Frustrating spins 1/2 on a hexagonal antiprism

All 12 sites have spin s = 1/2. H = Σ J Sᵢ·Sⱼ over 24 bonds:
J = 3 on 1–6, 2–3, 3–4, 5–6, 7–8, 8–9, 10–11, 11–12
J = 2 on 1–8, 2–8, 3–9, 3–10, 4–11, 5–11, 6–7, 6–12
J = x on 1–2, 1–7, 2–9, 4–5, 4–10, 5–12, 7–12, 9–10
As x rises from 0, bound the first point x* at which the ground state's total spin changes.

Bounds are rounded outwards (lower ones down, upper ones up), and the intercepts and slopes of the states' lines are rounded up. Percentages come from the printed bounds.

Write H = A + xB. For x ≤ 0, Lieb–Mattis applies to the sublattices {1,2,4,5,7,9,10,12} and {3,6,8,11}, of spins 8×1/2 = 4 and 4×1/2 = 2, so S = 2. Let E be the lowest energy with S = 2, and F that of the other 6 sectors. Certified diagonalization (<0.1 s) gives, at x = 0:
S | multiplets | energy ≥ | slope ⟨B⟩ ≤
0 | 132 | −12.865 | −0.402
1 | 297 | −13.464 | 0.582
2 | 275 | −14.836 | 1.727
3 | 154 | −10.213 | 1.855
4 | 54 | −4.427 | 1.924
5 | 11 | 2.499 | 2.001
The one sector left out has energy ≥ 9.999.

Split B into solvable pieces and their symmetry images, with S(…) summing spins:
  0.5 S₁·S(2,7) ≥ −0.5×(1/2)×(1 + 1) = −0.5 [8 images]
Pairs in several pieces get their full J: 2×0.5 = 1 on 1–2, 1–7 (and pairs equivalent by symmetry). So B ≥ −8×0.5 = −4. By Weyl, F ≥ −13.464 − 4x while E's state at x = 0 gives E ≤ −14.835 + 1.727x, so x* ≥ 1.371/5.727 ≥ 0.239.

E and F are concave, so they lie above their chords and below their states' lines ⟨A⟩ + x⟨B⟩. The spin holds while one of E's lines is under F's chords, and has changed once one of F's lines is under E's chords. A coarse scan first finds the spin changed at x = 1, so start there.
x = 1: E ≥ −13.189 with line −14.727 + 1.54x, and F ≥ −13.808 (S = 0) with line −12.457 − 1.349x.
  −14.727 + 1.54x minus F's chord is −1.263 at 0 and 0.621 at 1, so x* ≥ 1×1.263/1.884 ≥ 0.67.
  −12.457 − 1.349x minus E's chord is 2.379 at 0 and −0.617 at 1, so x* ≤ 1×2.379/2.996 ≤ 0.80.
x = 0.7: E ≥ −13.663 with line −14.792 + 1.616x, and F ≥ −13.432 (S = 0) with line −12.628 − 1.146x.
  [0, 0.7] is safe: at worst, at 0.7, −13.660 < −13.432.
  −14.792 + 1.616x minus F's chord is −0.2288 at 0.7 and 0.632 at 1, so x* ≥ 0.7 + 0.3×0.2288/0.8608 ≥ 0.7797.
  −12.628 − 1.146x minus E's chord is 0.2328 at 0.7 and −0.585 at 1, so x* ≤ 0.7 + 0.3×0.2328/0.8178 ≤ 0.7854.
x = 0.788: E ≥ −13.521 with line −14.7781 + 1.5955x, and F ≥ −13.535 (S = 0) with line −12.5798 − 1.2121x.
  −14.7781 + 1.5955x minus F's chord is −0.22925 at 0.7 and 0.014154 at 0.788, so x* ≥ 0.7 + 0.088×0.22925/0.243404 ≥ 0.7828.
  −12.5798 − 1.2121x minus E's chord is 0.23473 at 0.7 and −0.0139348 at 0.788, so x* ≤ 0.7 + 0.088×0.23473/0.2486648 ≤ 0.7831.

So 0.7828 ≤ x* ≤ 0.7831. The width is 0.038% of the lower end, and Weyl's bound reached 31% of that end. To first order in x, S = 0 would cross at (−12.865 + 14.836)/(1.727 + 0.402) ≈ 0.926. Classical spins start to cant near 1.06. Further diagonalization finds a ground state with S = 0 at x = 0.785, 1, 2, 3, 4, 6, 10 and 20.